A particle in a convex hexagon

The vertices are A(0, 0), B(5, 0), C(6, 1), D(7, 3), E(1, 3) and F(0, 2). Bound the lowest eigenvalue λ of the continuum −∇² with hard walls.

Bounds are rounded outwards (lower ones down, upper ones up), and mean energies are rounded up. Gaps and errors come from the printed bounds.

Each side has a linear function d that vanishes on it, and a point's distance from it is d/|∇d|.

side | function | length | value at (3, 3/2) | length/distance
AB | d₁ = y | 5 | 3/2 | 10/3
BC | d₂ = y + 5 − x | √2 | 7/2 | 4/7
CD | d₃ = y + 11 − 2x | √5 | 13/2 | 10/13
DE | d₄ = 3 − y | 6 | 3/2 | 4
EF | d₅ = x + 2 − y | √2 | 7/2 | 4/7
FA | d₆ = x | 2 | 3 | 2/3

The area is S = 18, the perimeter P = 18.0645, and the last column adds up to Q = 9.9121. As d₁ + d₄ = 3, the inradius is R ≤ 3/(1 + 1) ≤ 1.500. With j = 2.4048255… the first zero of J₀, the classical inequalities for convex regions give:

name | inequality | bound
Hersch | λ ≥ (π/2R)² | 1.096
Makai | λ ≥ (πP/4S)² | 0.6212
Faber–Krahn | λ ≥ πj²/S | 1.009
Pólya–Szegő | λ ≤ j²Q/2S | 1.593
Pólya | λ ≤ (πP/2S)² | 2.486

Next, |∇ψ|² = (∂yψ)² + (∂xψ)². The longest chords in these directions are 3×(0, 1) (between E and (1, 0)) and (13/2)×(1, 0) (between F and (13/2, 2)). On a chord t×v, the squared derivative along v costs at least π²/t², so λ ≥ π²(1/9 + 4/169) ≥ 1.330.

Barta's bound is the infimum of −∇²φ/φ for a positive φ. With φ = d₁^0.9 d₂^0.05 d₃^0.7 d₄ d₆ that ratio is

0.09/d₁² + 0.095/d₂² + 1.05/d₃² − 0.09/(d₁d₂) − 1.26/(d₁d₃) + 1.8/(d₁d₄) − 0.21/(d₂d₃) + 0.1/(d₂d₄) + 0.1/(d₂d₆) + 1.4/(d₃d₄) + 2.8/(d₃d₆).

Exact Bernstein coefficients on 26 triangles show it to be at least 1.02. At (2.8, 1.4), where d = (1.4, 3.6, 6.8, 1.6, 3.4, 2.8), it is 1.024. This bound is below Hersch's.

Crouzeix–Raviart elements prove λ₂ ≥ 2.20, so Temple's bound is mean − variance/(2.20 − mean). The trial states are d₁d₂d₃d₄d₅d₆ times a polynomial. The mean energy and variance below belong to the polynomial that is best for Temple, and Rayleigh's upper bound has its own.

degree | terms | mean | variance | Temple | Rayleigh | gap/Rayleigh | time
0 | 1 | 1.526 | 1.07 | no bound | 1.526 | – | 6 ms
1 | 3 | 1.493 | 0.5307 | 0.742 | 1.473 | 50% | 6 ms
2 | 6 | 1.433 | 0.379 | 0.938 | 1.407 | 33% | 7 ms
4 | 15 | 1.442 | 0.259 | 1.100 | 1.391 | 21% | 10 ms
6 | 28 | 1.441 | 0.208 | 1.166 | 1.387 | 16% | 20 ms
8 | 45 | 1.439 | 0.175 | 1.209 | 1.3850 | 13% | 30 ms

Lehmann–Goerisch with 666 quintic finite-element functions gives 1.383588 ≤ λ ≤ 1.383591. Measured from the latter, Temple's error at degree 8 is about 120 times Rayleigh's. At C, with 161.6°, ψ grows as r^1.11, but these polynomials as r².